Counting the levels of a string-breaking potential for strangeonium

In the continuum in three dimensions, H = −2∇² + V(r), in GeV and GeV⁻¹, for two quarks of mass 0.5, with V(r) = −0.5/r + (1 − e^(−0.2r)). For E = 0.9997, 0.9995 and 0.9988, limit the number N(ℓ) of levels below E with angular momentum ℓ, and the total Σ(2ℓ + 1)N(ℓ).

Limits and their constants are rounded outwards to the digits shown (lower ones down, upper ones up), before being turned into whole counts; bounds on q may have an extra margin. The tables' limits and the percentages come from the printed numbers.

In t = ln r, N(ℓ) counts the levels of −d²/dt² − q below −λ², where λ = ℓ + ½ and q = r²(E − V)/2. At E = 0.9997, q = 0.25r − 0.00015r² + 0.5r²e^(−0.2r), which peaks at r ≈ 830 and vanishes at 1670. As q ≤ 104.17 ≤ 10.5², only ℓ ≤ 9 can count (Hardy). Each nodal interval needs its own share of ∫q₊^p dt, where q₊ = max(q, 0) (Bargmann for p = 1, otherwise Glaser–Martin–Grosse–Thirring):
∫q₊ dt ≈ 220.83, times 1/2, gives N ≤ 110.42/λ
∫q₊² dt ≈ 14588, times 3/16, gives N ≤ 2736/λ³
∫q₊⁴ dt ≈ 1.0766×10⁸, times 945/8192, gives N ≤ 12420000/λ⁷
∫√q₊ dt ≈ 35.537, times 2/π, gives N ≤ 22.63, as V is monotonic (Calogero–Cohn)
Solvable wells in t, with y ∝ r^b, give both limits. Morse's c + A(2y − y²) has ⌈(√A − √(λ² − c))/|b| − ½⌉ levels. A negative count means none. Interval arithmetic proves:
(a) Aimed at ℓ = 6, y = r/830 allows q ≥ −5.87 + 110(2y − y²), so N ≥ ⌈9.988 − √(λ² + 5.87)⌉.
(b) Aimed at ℓ = 0, y = r/770 allows q ≥ 96(2y − y²), so N ≥ ⌈9.297 − λ⌉.
(c) Aimed at ℓ = 6, y = r/830 allows q ≤ 8.19 + 96(2y − y²), so N ≤ ⌈9.298 − √(λ² − 8.19)⌉ for λ² > 8.19.
(d) Aimed at ℓ = 0, y = (r/710)^(3/4) allows q ≤ 130(2y − y²), so N ≤ ⌈14.703 − 4λ/3⌉.
The table has the three integral limits that depend on λ, which are to be rounded down, and the lettered ones, which are to be rounded up. Then come the range that all the limits prove, Calogero and Cohn's included, and the true N from a validated node count.
ℓ | p=1 | p=2 | p=4 | (a) | (b) | (c) | (d) | proved | N
0 | 220.9 | 21900 | 1590000000 | 7.51 | 8.79 | none | 14.04 | 9–15 | 11
1 | 73.7 | 811 | 727000 | 7.13 | 7.79 | none | 12.71 | 8–13 | 10
2 | 44.2 | 176 | 20400 | 6.50 | 6.79 | none | 11.37 | 7–12 | 9
3 | 31.6 | 63.9 | 1940 | 5.73 | 5.79 | 7.29 | 10.04 | 6–8 | 7
4 | 24.6 | 30.1 | 333 | 4.87 | 4.79 | 5.83 | 8.71 | 5–6 | 6
5 | 20.1 | 16.5 | 81.6 | 3.97 | 3.79 | 4.61 | 7.37 | 4–5 | 5
6 | 16.99 | 9.97 | 25.4 | 3.05 | 2.79 | 3.47 | 6.04 | 4 | 4
7 | 14.8 | 6.49 | 9.31 | 2.10 | 1.79 | 2.37 | 4.71 | 3 | 3
8 | 12.991 | 4.46 | 3.88 | 1.14 | 0.79 | 1.30 | 3.37 | 2 | 2
9 | 11.7 | 3.20 | 1.78 | 0.18 | −0.21 | 0.24 | 2.04 | 1 | 1
The total, 394, is bracketed by 9 + 24 + 35 + 42 + 45 + 44 + 52 + 45 + 34 + 19 = 349 and 15 + 39 + 60 + 56 + 54 + 55 + 52 + 45 + 34 + 19 = 429. For ℓ ≤ 9, Bargmann alone allows 2143, and all the integrals 1003. Numerically, as λ rises from ½, N drops at λ ≈ 0.953, 1.834, 2.556, 2.879, 3.710, 4.706, 5.706, 6.706, 7.706, 8.706 and 9.706. These have Σλ ≈ 55.168 and Σλ³ ≈ 2722.1, which are 50% and 99% of their Lieb–Thirring limits, 110.42 and 2736.

At E = 0.9995, q = 0.25r − 0.00025r² + 0.5r²e^(−0.2r), which peaks at r ≈ 500 and vanishes at 1000. As q ≤ 62.51 ≤ 8.5², only ℓ ≤ 7 can count. The integrals are about 137.50, 5328.5, 1.3961×10⁷ and 28.313, so N ≤ 68.76/λ, 999.1/λ³, 1611000/λ⁷ and 18.03.
(a) Aimed at ℓ = 5, y = r/500 allows q ≥ −1.5 + 64(2y − y²), so N ≥ ⌈7.500 − √(λ² + 1.5)⌉.
(b) Aimed at ℓ = 0, y = r/460 allows q ≥ −0.04 + 58(2y − y²), so N ≥ ⌈7.115 − √(λ² + 0.04)⌉.
(c) Aimed at ℓ = 5, y = r/500 allows q ≤ 7.51 + 55(2y − y²), so N ≤ ⌈6.917 − √(λ² − 7.51)⌉ for λ² > 7.51.
(d) Aimed at ℓ = 0, y = (r/430)^(2/3) allows q ≤ 0.03 + 64(2y − y²), so N ≤ ⌈11.500 − 3√(λ² − 0.03)/2⌉.
ℓ | p=1 | p=2 | p=4 | (a) | (b) | (c) | (d) | proved | N
0 | 137.6 | 8000 | 207000000 | 6.17 | 6.57 | none | 10.80 | 7–11 | 9
1 | 45.9 | 297 | 94300 | 5.56 | 5.60 | none | 9.27 | 6–10 | 8
2 | 27.6 | 63.95 | 2640 | 4.71 | 4.60 | none | 7.76 | 5–8 | 6
3 | 19.7 | 23.4 | 251 | 3.79 | 3.60 | 4.74 | 6.26 | 4–5 | 4
4 | 15.3 | 10.97 | 43.2 | 2.83 | 2.61 | 3.35 | 4.76 | 3–4 | 3
5 | 12.6 | 6.01 | 10.6 | 1.86 | 1.61 | 2.15 | 3.26 | 2–3 | 2
6 | 10.6 | 3.64 | 3.29 | 0.88 | 0.61 | 1.03 | 1.76 | 1–2 | 1
7 | 9.17 | 2.37 | 1.21 | −0.10 | −0.39 | −0.06 | 0.26 | 0 | 0
The total, 153, is bracketed by 7 + 18 + 25 + 28 + 27 + 22 + 13 = 140 and 11 + 30 + 40 + 35 + 36 + 33 + 26 = 211.

At E = 0.9988, q = 0.25r − 0.0006r² + 0.5r²e^(−0.2r), which peaks at r ≈ 210 and vanishes at 417. As q ≤ 26.05 ≤ 5.5², only ℓ ≤ 4 can count. The integrals are about 64.583, 1023.1, 430000 and 19.521, so N ≤ 32.30/λ, 191.9/λ³, 49610/λ⁷ and 12.43.
Pöschl and Teller's c + Ay/(1 + y)² has ⌈(√(A + b²/4) − 2√(λ² − c))/b − ½⌉ levels.
(a) Aimed at ℓ = 3, y = r/210 allows q ≥ −1.05 + 27(2y − y²), so N ≥ ⌈4.696 − √(λ² + 1.05)⌉.
(b) Aimed at ℓ = 0, y = r/190 allows q ≥ −0.01 + 24(2y − y²), so N ≥ ⌈4.398 − √(λ² + 0.01)⌉.
(c) Aimed at ℓ = 3, y = (r/180)³ allows q ≤ 10.6 + 76y/(1 + y)², so N ≤ ⌈2.449 − 2√(λ² − 10.6)/3⌉ for λ² > 10.6.
(d) Aimed at ℓ = 0, y = (r/150)^(2/3) allows q ≤ 0.03 + 33(2y − y²), so N ≤ ⌈8.117 − 3√(λ² − 0.03)/2⌉.
ℓ | p=1 | p=2 | p=4 | (a) | (b) | (c) | (d) | proved | N
0 | 64.6 | 1540 | 6360000 | 3.55 | 3.88 | none | 7.42 | 4–8 | 6
1 | 21.6 | 56.9 | 2910 | 2.87 | 2.89 | none | 5.89 | 3–6 | 5
2 | 12.92 | 12.3 | 81.3 | 1.99 | 1.89 | none | 4.38 | 2–5 | 3
3 | 9.23 | 4.48 | 7.72 | 1.04 | 0.89 | 1.60 | 2.88 | 2 | 2
4 | 7.18 | 2.11 | 1.33 | 0.08 | −0.11 | 0.38 | 1.38 | 1 | 1
The total, 59, is bracketed by 4 + 9 + 10 + 14 + 9 = 46 and 8 + 18 + 25 + 14 + 9 = 74.

Where the rounded working above lands on a short decimal, the bound is taken one unit further out, to allow for the digits not shown.